Anticommuting sets for the transverse-field Ising model on an infinite decorated chain of three sites per cell

Each site has a spin ½ with Pauli matrices X, Y, Z, and a string is a product of these. H is the sum of h over all shifts of the site numbers by multiples of 3. Enclose the ground-state energy per cell, e₀, for
  (a) h = −Z₁Z₃ − Z₁Z₄ − Z₂Z₃ − Z₂Z₄ − Z₂Z₆ − Z₃Z₅ − X₁ − X₂ − X₃
  (b) h = Z₁Z₃ − Z₁Z₄ + 3Z₂Z₃ + 3Z₂Z₄ + 3Z₂Z₆ + Z₃Z₅ − X₁ − X₂ − 2X₃
  (c) h = −2Z₁Z₃ − Z₁Z₄ − Z₂Z₃ − 2Z₂Z₄ − Z₂Z₆ − Z₃Z₅ − 5X₁ − 5X₂ − 2X₃

Bounds are rounded outwards (lower ones down, upper ones up). Percentages come from the rounded numbers as printed.

(a) Giving each term its own lowest eigenvalue, e₀ ≥ −9. After averaging the state over shifts, a string and its shifts have the same mean. These terms anticommute:
  Z₁Z₃ with X₁, X₃
  Z₁Z₄ with X₁, X₄
  Z₂Z₃ with X₂, X₃
  Z₂Z₄ with X₂, X₄
  Z₂Z₆ with X₂, X₆
  Z₃Z₅ with X₃, X₅
A sum Σ aP of mutually anticommuting strings squares to Σ a², so it is at least −√(Σ a²). Splitting the terms into such groups,
  −X₁ − Z₁Z₃ ≥ −√(1 + 1) = −√2
  −X₂ − Z₂Z₃ ≥ −√(1 + 1) = −√2
  −X₃ − Z₃Z₅ ≥ −√(1 + 1) = −√2
  −Z₁Z₄ − Z₂Z₄ − Z₂Z₆ ≥ −3 (term by term)
and e₀ ≥ −3 − 3√2 ≥ −7.2427.

Putting a = ⟨P⟩ gives Σ⟨P⟩² ≤ 1 on any such set. These inequalities can be added with weights, even where the sets overlap. The weighted sets
  1 × {Z₁Z₃, X₁}
  1 × {Z₂Z₃, X₃}
  1 × {Z₁Z₄, X₁}
  1 × {Z₂Z₄, X₂}
  1 × {Z₃Z₅, X₃}
  1 × {Z₂Z₆, X₂}
add up to ⟨Z₁Z₃⟩² + ⟨Z₁Z₄⟩² + ⟨Z₂Z₃⟩² + ⟨Z₂Z₄⟩² + ⟨Z₂Z₆⟩² + ⟨Z₃Z₅⟩² + 2⟨X₁⟩² + 2⟨X₂⟩² + 2⟨X₃⟩² ≤ 6. By Cauchy–Schwarz, with each squared coupling divided by its coefficient in that sum,
  ⟨h⟩² ≤ 6·(1 + 1 + 1 + 1 + 1 + 1 + 1/2 + 1/2 + 1/2) = 45,
so e₀ ≥ −3√5 ≥ −6.7083.

For an upper bound, take these blocks side by side (unnormalized, with Z = 1 on ↑), repeated every three sites:
  7|↑⟩ + |↓⟩ on site 1, with ⟨X₁⟩ = 7/25, ⟨Z₁⟩ = 24/25
  7|↑↑⟩ + |↑↓⟩ + |↓↑⟩ on sites 2 and 6, with ⟨X₂⟩ = ⟨X₆⟩ = 14/51, ⟨Z₂⟩ = ⟨Z₆⟩ = 49/51, ⟨Z₂Z₆⟩ = 47/51
A term's mean is the product of its parts' means in the blocks. This gives ⟨h⟩ = −(24/25)·(49/51) − (24/25)·(24/25) − (49/51)·(49/51) − (49/51)·(24/25) − 47/51 − (49/51)·(49/51) − 7/25 − 14/51 − 14/51 ≤ −6.3631.

Hence −6.7083 ≤ e₀ ≤ −6.3631, a gap of 5.4% of the trial energy's depth below the spectrum's mean (at 0). A ring of 12 sites gives −6.377 (uncertified).

(b) Term by term, e₀ ≥ −16. Grouping the terms,
  −X₂ + 3Z₂Z₃ ≥ −√(1 + 9) = −√10
  −X₄ + 3Z₂Z₄ ≥ −√(1 + 9) = −√10
  −2X₆ + 3Z₂Z₆ ≥ −√(4 + 9) = −√13
  Z₁Z₃ − Z₁Z₄ + Z₃Z₅ ≥ −3 (term by term)
and e₀ ≥ −3 − 2√10 − √13 ≥ −12.9302.

The weighted sets
  1 × {Z₁Z₃, X₁}
  3 × {Z₂Z₃, X₃}
  1 × {Z₁Z₄, X₁}
  2 × {Z₂Z₄, X₂}
  1 × {Z₂Z₄, X₄}
  1 × {Z₃Z₅, X₃}
  1 × {Z₂Z₆, X₂}
  2 × {Z₂Z₆, X₆}
add up to ⟨Z₁Z₃⟩² + ⟨Z₁Z₄⟩² + 3⟨Z₂Z₃⟩² + 3⟨Z₂Z₄⟩² + 3⟨Z₂Z₆⟩² + ⟨Z₃Z₅⟩² + 3⟨X₁⟩² + 3⟨X₂⟩² + 6⟨X₃⟩² ≤ 12. By Cauchy–Schwarz,
  ⟨h⟩² ≤ 12·(1 + 1 + 9/3 + 9/3 + 9/3 + 1 + 1/3 + 1/3 + 4/6) = 160,
so e₀ ≥ −4√10 ≥ −12.6492.

For an upper bound, take the state, repeated every three sites:
  |↑↑↓⟩ + |↑↓↑⟩ + 7|↑↓↓⟩ on sites 2, 4 and 6, with ⟨X₂⟩ = 0, ⟨Z₂⟩ = 1, ⟨X₄⟩ = ⟨X₆⟩ = 14/51, ⟨Z₄⟩ = ⟨Z₆⟩ = ⟨Z₂Z₄⟩ = ⟨Z₂Z₆⟩ = −49/51, ⟨Z₄Z₆⟩ = 47/51
This gives ⟨h⟩ = 47/51 − (−49/51)·(−49/51) + 3·(−49/51) + 3·(−49/51) + 3·(−49/51) − 49/51 − 14/51 − 2·(14/51) ≤ −10.4329.

Hence −12.6492 ≤ e₀ ≤ −10.4329, a gap of 21% of the trial energy's depth below the spectrum's mean (at 0). A ring of 12 sites gives −10.501.

(c) Term by term, e₀ ≥ −20. Grouping the terms,
  −5X₁ − 2Z₁Z₃ ≥ −√(25 + 4) = −√29
  −5X₂ − 2Z₂Z₄ ≥ −√(25 + 4) = −√29
  −2X₃ − Z₂Z₃ ≥ −√(4 + 1) = −√5
  −Z₁Z₄ − Z₃Z₅ − Z₂Z₆ ≥ −3 (term by term)
and e₀ ≥ −3 − √5 − 2√29 ≥ −16.0064.

The weighted sets
  6 × {Z₁Z₃, X₁}
  2 × {Z₂Z₃, X₂}
  1 × {Z₂Z₃, X₃}
  3 × {Z₁Z₄, X₁}
  5 × {Z₂Z₄, X₂}
  1 × {Z₂Z₄, X₄}
  3 × {Z₃Z₅, X₃}
  3 × {Z₂Z₆, X₂}
add up to 6⟨Z₁Z₃⟩² + 3⟨Z₁Z₄⟩² + 3⟨Z₂Z₃⟩² + 6⟨Z₂Z₄⟩² + 3⟨Z₂Z₆⟩² + 3⟨Z₃Z₅⟩² + 10⟨X₁⟩² + 10⟨X₂⟩² + 4⟨X₃⟩² ≤ 24. By Cauchy–Schwarz,
  ⟨h⟩² ≤ 24·(4/6 + 1/3 + 1/3 + 4/6 + 1/3 + 1/3 + 25/10 + 25/10 + 4/4) = 208,
so e₀ ≥ −4√13 ≥ −14.4223.

For an upper bound, take the state, repeated every three sites:
  6|↑↑↑⟩ + 2|↑↑↓⟩ + 3|↑↓↑⟩ + |↑↓↓⟩ + 3|↓↑↑⟩ + |↓↑↓⟩ + 2|↓↓↑⟩ + |↓↓↓⟩ on sites 2, 4 and 6, with ⟨X₂⟩ = ⟨X₄⟩ = 54/65, ⟨Z₂⟩ = ⟨Z₄⟩ = 7/13, ⟨X₆⟩ = 8/13, ⟨Z₆⟩ = 51/65, ⟨Z₂Z₄⟩ = 5/13, ⟨Z₂Z₆⟩ = ⟨Z₄Z₆⟩ = 29/65
This gives ⟨h⟩ = −2·(29/65) − (7/13)·(7/13) − (7/13)·(51/65) − 2·(5/13) − 29/65 − (51/65)·(7/13) − 5·(54/65) − 5·(54/65) − 2·(8/13) = −2160/169 ≤ −12.7810.

Hence −14.4223 ≤ e₀ ≤ −12.7810, a gap of 13% of the trial energy's depth below the spectrum's mean (at 0). A ring of 12 sites gives −13.040.